Is there a complete gap above band 1 of a face-centred cubic lattice with space group F432?

An atom in the infinite continuum has H = −∇² + V with

V = 8 cos x cos y cos z − 2 (cos 2x + cos 2y + cos 2z) + 2.5 (sin 5x sin 3y sin z − sin 5x sin y sin 3z + cyclic).

Lengths are in units of a/2π and energies of (2πħ/a)²/2m, for a cube of side a. Reciprocal vectors G = (h, j, l) have integer entries that are all even or all odd, and |G|² = h² + j² + l². Bound Δ = min E₂(k) − max E₁(k), over the whole Brillouin zone of the primitive cell. “+ cyclic” adds the two images, under x → y → z → x, of all the terms before it in its sum.

Bounds are rounded outwards (lower ones down, upper ones up), and squared distances are rounded up. Percentages and bounds on Δ come from the printed numbers, unless marked “before rounding” or “by slope”.

Term by term V ≥ −(8×1 + 2×3 + 2.5×6) = −29, and subdividing the cell proves V ≥ v = −14.1. Treated as separate oscillators (uncertified), the wells give Δ ≈ 5.7.

well at (in units of π) | per primitive cell | V | curvatures κ | quanta √(2κ) | lowest level
(0, 0, 1) | 1 | −14.0 | 16.0, 16.0, 16.0 | 5.66, 5.66, 5.66 | −5.5
(0.12, 0.53, 0.27) | 24 | −6.6 | 35.3, 77.6, 127 | 8.40, 12.5, 15.9 | 11.8

Symmetry and time reversal leave 1/48 of the zone, a polyhedron with corners Γ = (0, 0, 0), L = (1/2, 1/2, 1/2), X = (1, 0, 0), U = (1, 1/4, 1/4), K = (3/4, 3/4, 0) and W = (1, 1/2, 0), where |k|² ≤ 5/4. Plane waves up to a cutoff give upper bounds. On the rest H(k) ≥ d(G) = (|G| − |k|max)² − 14.1. If every d exceeds −1.5, subtracting Σ V|G⟩⟨G|V/(d + 1.5) over them (Schur) gives a lower matrix, whose levels below −1.5 are lower bounds at every k. Where a coarse search puts the edges, the two matrices give:

G² up to | waves | least d | E₁ at W | E₂ at L
8 | 27 | (√11 − 1.12)² − 14.1 ≈ −9.3 | ≤ −5.00, no lower bound | ≤ −0.12, no lower bound
16 | 65 | (√19 − 1.12)² − 14.1 ≈ −3.6 | ≤ −6.00, no lower bound | ≤ −1.30, no lower bound
27 | 169 | (√32 − 1.12)² − 14.1 ≈ 6.5 | [−6.253, −6.217] | [−1.81, −1.66]
40 | 283 | (√43 − 1.12)² − 14.1 ≈ 15.5 | [−6.2332, −6.2259] | [−1.722, −1.700]
56 | 459 | (√59 − 1.12)² − 14.1 ≈ 28.9 | [−6.2300, −6.2283] | [−1.7131, −1.7084]

With 459 waves, the symmetry points and corners show that Δ ≤ −1.7 + 6.23 = 4.53:

k | levels for V = 0 | E₁ | E₂
Γ | 0, 3 (×8) | [−6.24, −6.23] | [−1.60, −1.59]
L | 3/4 (×2) | [−6.24, −6.23] | [−1.72, −1.70]
X | 1 (×2) | [−6.23, −6.22] | [−1.71, −1.69]
W | 5/4 (×4) | [−6.23, −6.22] | [−1.68, −1.66]
U | 9/8 (×3) | [−6.24, −6.22] | [−1.69, −1.67]

In between, use that H(k) − |k|² is affine in k. Cut the domain into eight cells and freeze the lowest state of each centre. Its energy is at least E₁ and convex in k, so the corners prove E₁ ≤ −5.88:

corners (worst 6 cells) | top Ritz value there
Γ, L, U, (1/2, 1/4, 0) | −5.88, −6.06, −5.97, −6.19
Γ, X, (1/2, 1/8, 1/8), (1/2, 1/4, 0) | −5.97, −5.96, −6.22, −6.20
Γ, L, (3/8, 3/8, 0), (1/2, 1/4, 0) | −6.02, −6.01, −6.20, −6.19
(1/2, 1/4, 0), L, K, W | −6.11, −6.05, −6.14, −6.11
(1/2, 1/4, 0), L, U, W | −6.11, −6.05, −6.14, −6.11
(1/2, 1/4, 0), X, U, W | −6.08, −6.14, −6.17, −6.14

For E₂, cut the domain afresh, and in each cell add to the lower matrix a large multiple of the projector on the centre's lowest state. That has rank one, so the least eigenvalue μ is still at most E₂. For any point c, μ − |k − c|² is concave in k, so its least value at the corners bounds the whole cell. With rounded entries this gives E₂ ≥ −2.20:

corners (worst 6 cells) | μ there | c | squared distance to c | least difference
Γ, L, K, (1/2, 1/4, 0) | −1.92, −1.85, −1.91, −1.67 | (0.37, 0.37, 0) | 0.28, 0.29, 0.29, 0.04 | −2.20
Γ, X, (1/2, 1/8, 1/8), (1/2, 1/4, 0) | −1.85, −1.95, −1.67, −1.68 | (0.55, 0, 0) | 0.31, 0.21, 0.04, 0.07 | −2.16
Γ, L, (1/2, 1/8, 1/8), (1/2, 1/4, 0) | −1.80, −1.91, −1.68, −1.70 | (0.29, 0.29, 0.29) | 0.26, 0.14, 0.10, 0.13 | −2.06
(1/2, 1/4, 0), L, K, W | −1.77, −1.80, −1.75, −1.79 | (0.72, 0.48, 0.23) | 0.16, 0.13, 0.13, 0.14 | −1.93
(1/2, 1/4, 0), L, U, W | −1.77, −1.80, −1.76, −1.79 | (0.72, 0.48, 0.23) | 0.16, 0.13, 0.14, 0.14 | −1.93
(1/2, 1/8, 1/8), L, U, (1/2, 1/4, 0) | −1.71, −1.81, −1.83, −1.71 | (0.75, 0.36, 0.36) | 0.18, 0.11, 0.09, 0.21 | −1.92

Conversely, E₁ ≥ −6.230 at X and E₂ ≤ −1.7084 at L, so Δ ≤ 4.5216. The slack is the distance to that, as a share of its size. Now bisect the worst cell repeatedly, each half keeping its parent's bound if that is better. Here the corner values and distances aren't rounded. For comparison, the last column uses only that √(E + 14.1) has slope at most 1 in k, with at least as many cells.

cells | max E₁ ≤ | min E₂ ≥ | Δ ≥ | slack | time | Δ ≥, by slope
3 + 3 | −5.63 | −2.31 | 3.32 | 27% | 1.9 s | −5.28
8 + 8 | −5.88 | −2.20 | 3.68 | 19% | 6.9 s | −2.92
40 + 40 | −6.13 | −1.82 | 4.31 | 4.7% | 42 s | 0.62
200 + 200 | −6.201 | −1.727 | 4.474 | 1.1% | 180 s | 2.40
800 + 200 | −6.218 | −1.727 | 4.491 | 0.68% | 260 s | 3.21

So 4.491 ≤ Δ ≤ 4.5216, and the gap is complete. Before rounding, the cutoff's uncertainty in the two levels behind the upper bound makes up 21% of this interval. The cells that could still hold the edges are too spread out to locate them. The oscillator estimate is about 1.3 times the gap.

The same proof at other depths gives:

V scaled by | max E₁ | min E₂ | Δ
0.25 | [0.07, 0.09] | [0.87, 0.88] | [0.78, 0.81]
0.5 | [−1.73, −1.70] | [0.60, 0.62] | [2.30, 2.35]
0.75 | [−3.88, −3.85] | [−0.31, −0.28] | [3.54, 3.60]
1 | [−6.230, −6.218] | [−1.727, −1.7084] | [4.491, 4.5216]